A one-dimensional mixture of three Bose gases with contact repulsion

Spinless particles fill an infinite line, with ħ = 1, total density 1 and pair potentials λc δ(x − x′). We bound the ground-state energy per particle, E, at λ = 0.02, 0.2, 0.5 and 2.

Species | Density | Mass | c with A | c with B | c with C
A (boson) | 0.1 | 1 | 4 | 2 | 2
B (boson) | 0.3 | 1 | 2 | 4 | 4
C (boson) | 0.6 | 1 | 2 | 4 | 6

Bounds on E and e(γ) are rounded outwards (lower ones down, upper ones up). Gaps come from the printed numbers.

A Lieb–Liniger gas of density n, inverse mass μ and coupling g has the energy density μn³e(γ)/2, with γ = g/(μn). Here e rises from γ at weak coupling to π²/3, and is enclosed from its integral equation, at the unrounded γ. The lowest state of any symmetry is bosonic, so this is a lower bound for any set of species that share μ and g. Split H into such pieces, where the μ's of those that hold a species add to at most its 1/mass, and the g's of those that hold a pair to at most its λc. The pieces' energies add to a lower bound.

λ | Piece | n | μ | g | γ | e(γ) ≥ | Energy
0.02 | ABC | 1 | 0.4 | 0.04 | 0.100 | 0.087226 | 0.017445
0.02 | BC | 0.9 | 0.37 | 0.04 | 0.120 | 0.10338 | 0.013942
0.02 | A | 0.1 | 0.6 | 0.04 | 0.667 | 0.46405 | 0.000139
0.02 | C | 0.6 | 0.23 | 0.04 | 0.290 | 0.22903 | 0.005689
So E ≥ 0.03721.
0.2 | ABC | 1 | 0.42 | 0.4 | 0.952 | 0.6156 | 0.12928
0.2 | BC | 0.9 | 0.38 | 0.4 | 1.17 | 0.7194 | 0.09964
0.2 | A | 0.1 | 0.58 | 0.4 | 6.90 | 2.030 | 0.00059
0.2 | C | 0.6 | 0.2 | 0.4 | 3.33 | 1.435 | 0.03100
So E ≥ 0.2605.
0.5 | ABC | 1 | 0.46 | 1 | 2.17 | 1.109 | 0.2551
0.5 | BC | 0.9 | 0.39 | 1 | 2.85 | 1.311 | 0.1864
0.5 | A | 0.1 | 0.54 | 1 | 18.5 | 2.686 | 0.0007
0.5 | C | 0.6 | 0.15 | 1 | 11.1 | 2.383 | 0.0386
So E ≥ 0.480.
2 | ABC | 1 | 0.58 | 4 | 6.90 | 2.030 | 0.5887
2 | BC | 0.9 | 0.42 | 4 | 10.6 | 2.350 | 0.3598
2 | A | 0.1 | 0.42 | 4 | 95.2 | 3.155 | 0.0007
So E ≥ 0.949. Unused coupling: CC 4.

From above, a group of species shares one Lieb–Liniger wavefunction, with μ averaged over its particles and g over its pairs. Groups that overlap are independent, and add the mean field λc n n′ for each two of their species.

λ | Group | n | μ | g | γ | e(γ) ≤ | Energy
0.02 | A | 0.1 | 1 | 0.08 | 0.800 | 0.5372 | 0.000269
0.02 | BC | 0.9 | 1 | 22/225 | 0.109 | 0.09421 | 0.034340
Mean field adds 0.003600, so E ≤ 0.03821.
0.2 | A | 0.1 | 1 | 0.8 | 8.00 | 2.147 | 0.00107
0.2 | BC | 0.9 | 1 | 44/45 | 1.09 | 0.6808 | 0.24815
Mean field adds 0.03600, so E ≤ 0.2853.
0.5 | ABC | 1 | 1 | 2.18 | 2.18 | 1.112 | 0.5560
So E ≤ 0.556.
2 | ABC | 1 | 1 | 8.72 | 8.72 | 2.212 | 1.1060
So E ≤ 1.106.

Method | λ = 0.02 | λ = 0.2 | λ = 0.5 | λ = 2
E ≥, pieces of one species (0.09 s per λ) | 0.02092 | 0.1315 | 0.219 | 0.334
E ≥, pieces of up to two species (0.05 s) | 0.03601 | 0.2484 | 0.448 | 0.813
E ≥, pieces of up to three species (0.07 s) | 0.03721 | 0.2605 | 0.480 | 0.949
E ≤, all independent | 0.03893 | 0.3116 | 0.670 | 2.135
E ≤, one group | 0.03839 | 0.2875 | 0.556 | 1.106
E ≤, all apart | 0.04475 | 0.3248 | 0.612 | 1.158
E ≤, best grouping | 0.03821 | 0.2853 | 0.556 | 1.106
best gap/upper bound | 2.6% | 8.7% | 14% | 14%